Which solvable potential comes closest to the Cornell potential for strangeonium?

In the continuum in three dimensions, H = −2∇² + V(r), in GeV and GeV⁻¹, for two quarks of mass 0.5, with V(r) = −0.4/r + 0.15r. With n radial nodes, bound the levels (n = 0, ℓ = 0), (n = 1, ℓ = 0), (n = 0, ℓ = 2) and (n = 2, ℓ = 0) by pointwise comparison with solvable potentials. Errors, in brackets, are relative to the kinetic energy.

Bounds are rounded outwards (lower ones down, upper ones up). Errors and the gap come from the printed numbers.

Let U be V plus the centrifugal term. If U − W ≥ c everywhere, min–max puts each level above c plus W's level, and U − W ≤ c puts it below. Each c is proved in interval arithmetic, for rounded parameters. Only some of the forms tried are listed. On each side the last is the best, leaving aside any that barely improves on a simpler one. Errors are measured from the middle of the node count's interval.

For n = 0, ℓ = 0, U = −0.4/r + 0.15r, and a validated node count gives 0.6829 < E < 0.6830, with a kinetic energy near 0.332.
- The Coulomb form, W = 2[s(s − 1)/r² − b/r], has the level 2[−b²/(2n + 2s)²]. With s = 1 and b = 0.745: W = −1.49/r and U − W ≥ 0.8087, tightest at r ≈ 2.7. Adding 2[−(0.745/2)²] ≈ −0.2775 gives E ≥ 0.531 (46%).
- The Pöschl–Teller form, W = 2[α²s(s − 1)/sinh²(αr) − α²b(b + 1) sech²(αr)], has the level 2[−α²(b − s − 2n)²] if b > s + 2n. With α = 0.21, s = 0.85 and b = 3.21: W = −0.0112455/sinh²(0.21r) − 1.19194362 sech²(0.21r) and U − W ≥ 1.1387, tightest at r ≈ 1.1 and 4.6. Adding 2[−(0.21·2.36)²] ≈ −0.4912 gives E ≥ 0.647 (11%).
- From below, the search found no gain from moving s away from 1 in the Coulomb form.
- The oscillator form, W = 2[s(s − 1)/r² + b²r²], has the level 2[b(4n + 2s + 1)]. With s = 1 and b = 0.11: W = 0.0242r² and U − W ≤ 0.1156, tightest at r ≈ 3.7. Adding 2[0.11·3] ≈ 0.6600 gives E ≤ 0.776 (28%).
- The trigonometric Rosen–Morse form, W = 2[s(s − 1)α²/sin²(αr) − bα cot(αr)], has the level 2[−b²/(2n + 2s)² + α²(n + s)²] inside a wall at π/α. With α = 0.34, s = 1.23 and b = 0.704: W = 0.06540648/sin²(0.34r) − 0.47872 cot(0.34r) and U − W ≤ 0.5418, tightest at r ≈ 1.3 and 4.8. Adding 2[0.4182² − (0.704/2.46)²] ≈ 0.1860 gives E ≤ 0.728 (14%).
- From above, the search found no gain from moving s away from 1 in the oscillator form.
The gap is 24%. This is how far the two best curves lie from U:
r | 0.82 | 1.8 | 3.2 | 5 | 7.1
probability inside r | 2% | 16% | 50% | 85% | 98%
Pöschl–Teller, below | 0.0293 | 0.0208 | 0.0200 | 0.0019 | 0.0914
trigonometric Rosen–Morse, above | 0.0979 | 0.0102 | 0.0192 | 0.0005 | 0.2185

For n = 1, ℓ = 0, U = −0.4/r + 0.15r, and a validated node count gives 1.3533 < E < 1.3534, with a kinetic energy near 0.520.
- Pöschl–Teller, with α = 0.13, s = 0.82 and b = 7.01: W = −0.00498888/sinh²(0.13r) − 1.89787338 sech²(0.13r) and U − W ≥ 1.9022, tightest at r ≈ 1.2 and 7.8. Adding 2[−(0.13·4.19)²] ≈ −0.5934 gives E ≥ 1.308 (8.7%).
- Oscillator, with s = 1 and b = 0.0764: W = 0.01167392r² and U − W ≤ 0.4214, tightest at r ≈ 6.8. Adding 2[0.0764·7] ≈ 1.0696 gives E ≤ 1.491 (26%).
- Trigonometric Rosen–Morse, with α = 0.23, s = 1.45 and b = 1.22: W = 0.0690345/sin²(0.23r) − 0.5612 cot(0.23r) and U − W ≤ 0.9219, tightest at r ≈ 1.4 and 8.2. Adding 2[0.5635² − (1.22/4.9)²] ≈ 0.5111 gives E ≤ 1.433 (15%).

For n = 0, ℓ = 2, U = −0.4/r + 0.15r + 12/r², and a validated node count gives 1.44486 < E < 1.44487, with a kinetic energy near 0.526.
- Coulomb, with s = 3 and b = 2.94: W = 12/r² − 5.88/r and U − W ≥ 1.8132, tightest at r ≈ 6.0. Adding 2[−(2.94/6)²] ≈ −0.4802 gives E ≥ 1.333 (21%).
- Pöschl–Teller, with α = 0.086, s = 2.78 and b = 11.8: W = 0.0731967328/sinh²(0.086r) − 2.23418368 sech²(0.086r) and U − W ≥ 2.64382, tightest at r ≈ 4.4 and 8.0. Adding 2[−(0.086·9.02)²] ≈ −1.20348 gives E ≥ 1.4403 (0.87%).
- Oscillator, with s = 3 and b = 0.0767: W = 12/r² + 0.01176578r² and U − W ≤ 0.4172, tightest at r ≈ 6.8. Adding 2[0.0767·7] ≈ 1.0738 gives E ≤ 1.491 (8.8%).
- Trigonometric Rosen–Morse, with α = 0.16, s = 3.72 and b = 2.92: W = 0.51806208/sin²(0.16r) − 0.9344 cot(0.16r) and U − W ≤ 1.05295, tightest at r ≈ 4.2 and 8.1. Adding 2[0.5952² − (2.92/7.44)²] ≈ 0.40046 gives E ≤ 1.4535 (1.6%).

For n = 2, ℓ = 0, U = −0.4/r + 0.15r, and a validated node count gives 1.8826 < E < 1.8827, with a kinetic energy near 0.682.
- Pöschl–Teller, with α = 0.1, s = 0.82 and b = 10.7: W = −0.002952/sinh²(0.1r) − 2.5038 sech²(0.1r) and U − W ≥ 2.5121, tightest at r ≈ 1.1 and 10. Adding 2[−(0.1·5.88)²] ≈ −0.6915 gives E ≥ 1.820 (9.2%).
- Oscillator, with s = 1 and b = 0.0645: W = 0.0083205r² and U − W ≤ 0.6324, tightest at r ≈ 9.3. Adding 2[0.0645·11] ≈ 1.4190 gives E ≤ 2.052 (25%).
- Trigonometric Rosen–Morse, with α = 0.18, s = 1.69 and b = 1.8: W = 0.07556328/sin²(0.18r) − 0.648 cot(0.18r) and U − W ≤ 1.2429, tightest at r ≈ 1.6 and 11. Adding 2[0.6642² − (1.8/7.38)²] ≈ 0.7633 gives E ≤ 2.007 (18%).

By these comparisons, the step from (n = 1, ℓ = 0) up to (n = 0, ℓ = 2) is between 0.007 and 0.15, which proves their order.